The order of the low levels of LiH₃⁴⁺ (square, R = 1.5 bohr)

Two electrons move in the continuum around fixed nuclei: Li, H(1), H(2) and H(3) go round a square of side R, where R = 1.5. In atomic units Ĥ = h₁ + h₂ + 1/r₁₂, with h = −∇²/2 − 3/r_Li − 1/r_H(1) − 1/r_H(2) − 1/r_H(3). Energies omit the nuclear repulsion, 2·1/1.5 + 2·3/1.5 + 1/2.121 + 3/2.121 ≈ 7.219. The point group is C2v, with Li at (0, 0, 0.71), H(1) at (0, 1.06, −0.35), H(2) at (0, 0, −1.41) and H(3) at (0, −1.06, −0.35). Levels are numbered 1¹A₁, 2¹A₁, … in each sector. How much of their order can be proved?

Bounds are rounded outwards (lower ones down, upper ones up). Gaps come from the printed numbers.

The states of h below −0.84 are counted by the eigenvalues above 1 of its Birman–Schwinger kernel. Expanding that in 2024 Sturmians, with a bound on the rest, shows that eigenvalue number 30 is at most 0.972, so there are only 29: 12×a₁ + 7×b₂ + 7×b₁ + 3×a₂. Gaussian orbitals |i⟩ approximate those, and 3×a₁ + b₂ + b₁ more allow for correlation. Bounds on their residuals prove h ≥ Σ eᵢ|i⟩⟨i| − 0.84(1 − P), where P projects on all 34. These are the main ones used below, with their radius about the centre of charge, their mean inverse distance from each kind of centre (which shows where they sit) and their e:

orbital | √⟨r²⟩ | ⟨1/r_Li⟩ | ⟨1/r_H(1)⟩ | ⟨1/r_H(2)⟩ | e
1a₁ | 0.879 | 2.97 | 0.69 | 0.48 | −6.330
2a₁ | 1.28 | 0.85 | 0.91 | 0.97 | −3.613
1b₂ | 1.42 | 0.79 | 0.96 | 0.57 | −3.160
1b₁ | 1.52 | 0.85 | 0.61 | 0.51 | −2.701
3a₁ | 2.0 | 0.79 | 0.58 | 0.59 | −2.376
4a₁ | 1.9 | 0.71 | 0.59 | 0.91 | −2.301
2b₂ | 1.9 | 0.68 | 0.64 | 0.54 | −2.021
2b₁ | 2.2 | 0.56 | 0.50 | 0.56 | −1.807
5a₁ | 2.2 | 0.58 | 0.59 | 0.47 | −1.793

Without repulsion a configuration has its bare energy, the sum of its e. A state with an electron outside P is only known to lie above −6.330 − 0.84 = −7.170, a ceiling on every bound from these orbitals. Bazley's projection restores part of the repulsion: by Cauchy–Schwarz, 1/r₁₂ is at least the operator that is (Q r₁₂ Q)⁻¹ on a set Q of configurations and 0 elsewhere, so that replacement lowers every level. Here Q holds all 1156 products, and the true Ĥ in the same space gives upper bounds (37 s). Each gap is relative to the level's distance below the one-electron ion at −6.327.

level | leading configuration (uncertified) | its bare energy | lower | upper | gap
1¹A₁ | (1a₁)² 96% | −6.330 − 6.330 = −12.660 | −11.113 | −10.952 | 3.5%
1³A₁ | 1a₁ 2a₁ 98% | −6.330 − 3.613 = −9.943 | −9.304 | −9.286 | 0.61%
2¹A₁ | 1a₁ 2a₁ 92% | −6.330 − 3.613 = −9.943 | −9.202 | −9.144 | 2.1%
1³B₂ | 1a₁ 1b₂ 98% | −6.330 − 3.160 = −9.490 | −8.823 | −8.794 | 1.2%
1¹B₂ | 1a₁ 1b₂ 95% | −6.330 − 3.160 = −9.490 | −8.774 | −8.724 | 2.1%
1³B₁ | 1a₁ 1b₁ 95% | −6.330 − 2.701 = −9.031 | −8.343 | −8.323 | 1.0%
1¹B₁ | 1a₁ 1b₁ 91% | −6.330 − 2.701 = −9.031 | −8.286 | −8.249 | 1.9%
2³A₁ | 1a₁ 3a₁ 78% | −6.330 − 2.376 = −8.706 | −8.155 | −8.132 | 1.3%
3¹A₁ | 1a₁ 3a₁ 67% | −6.330 − 2.376 = −8.706 | −8.104 | −8.050 | 3.1%
3³A₁ | 1a₁ 4a₁ 75% | −6.330 − 2.301 = −8.631 | −8.024 | −7.997 | 1.6%
4¹A₁ | 1a₁ 4a₁ 65% | −6.330 − 2.301 = −8.631 | −7.967 | −7.917 | 3.1%
2³B₂ | 1a₁ 2b₂ 93% | −6.330 − 2.021 = −8.351 | −7.783 | −7.759 | 1.7%
2¹B₂ | 1a₁ 2b₂ 88% | −6.330 − 2.021 = −8.351 | −7.753 | −7.714 | 2.8%
2³B₁ | 1a₁ 2b₁ 92% | −6.330 − 1.807 = −8.137 | −7.652 | −7.623 | 2.2%
4³A₁ | 1a₁ 5a₁ 84% | −6.330 − 1.793 = −8.123 | −7.650 | −7.627 | 1.8%
2¹B₁ | 1a₁ 2b₁ 87% | −6.330 − 1.807 = −8.137 | −7.633 | −7.593 | 3.2%
5¹A₁ | 1a₁ 5a₁ 87% | −6.330 − 1.793 = −8.123 | −7.628 | −7.591 | 2.9%

The same calculation puts every other level at −7.582 or above, so exactly 9·1 + 8·3 = 33 states lie lower, counting each level's spin and spatial degeneracy. The proved order is 1¹A₁ < 1³A₁ < 2¹A₁ < 1³B₂ < 1¹B₂ < 1³B₁ < 1¹B₁ < 2³A₁ < 3¹A₁ < 3³A₁ < 4¹A₁ < 2³B₂ < 2¹B₂ < {2³B₁, 4³A₁, 2¹B₁, 5¹A₁}, with overlapping enclosures in braces.

Separate Temple–Lehmann bounds with correlated Gaussians narrow 1¹A₁ to [−10.9652033, −10.9651902], 1³A₁ to [−9.287874, −9.287767] and 1³B₂ to [−8.7981254, −8.7980303].

Where one configuration makes up at least half of both a triplet and a singlet of the same symmetry, the best of these enclosures test Hund's rule. The means are those of the pure configuration in each spin:

configuration | levels | ⟨r₁₂⟩ | ⟨1/r₁₂⟩ | singlet − triplet | lower level
1a₁ 2a₁ | 1³A₁, 2¹A₁ | 1.69, 1.59 | 0.681, 0.847 | [0.085767, 0.143874] | triplet
1a₁ 1b₂ | 1³B₂, 1¹B₂ | 1.61, 1.51 | 0.722, 0.832 | [0.0240303, 0.0741254] | triplet
1a₁ 1b₁ | 1³B₁, 1¹B₁ | 1.57, 1.47 | 0.753, 0.886 | [0.037, 0.094] | triplet
1a₁ 3a₁ | 2³A₁, 3¹A₁ | 1.87, 1.83 | 0.624, 0.746 | [0.028, 0.105] | triplet
1a₁ 4a₁ | 3³A₁, 4¹A₁ | 2.00, 1.94 | 0.631, 0.732 | [0.030, 0.107] | triplet
1a₁ 2b₂ | 2³B₂, 2¹B₂ | 1.96, 1.92 | 0.624, 0.696 | [0.006, 0.069] | triplet
1a₁ 2b₁ | 2³B₁, 2¹B₁ | 2.27, 2.25 | 0.532, 0.570 | [−0.010, 0.059] | undecided
1a₁ 5a₁ | 4³A₁, 5¹A₁ | 2.24, 2.23 | 0.530, 0.571 | [−0.001, 0.059] | undecided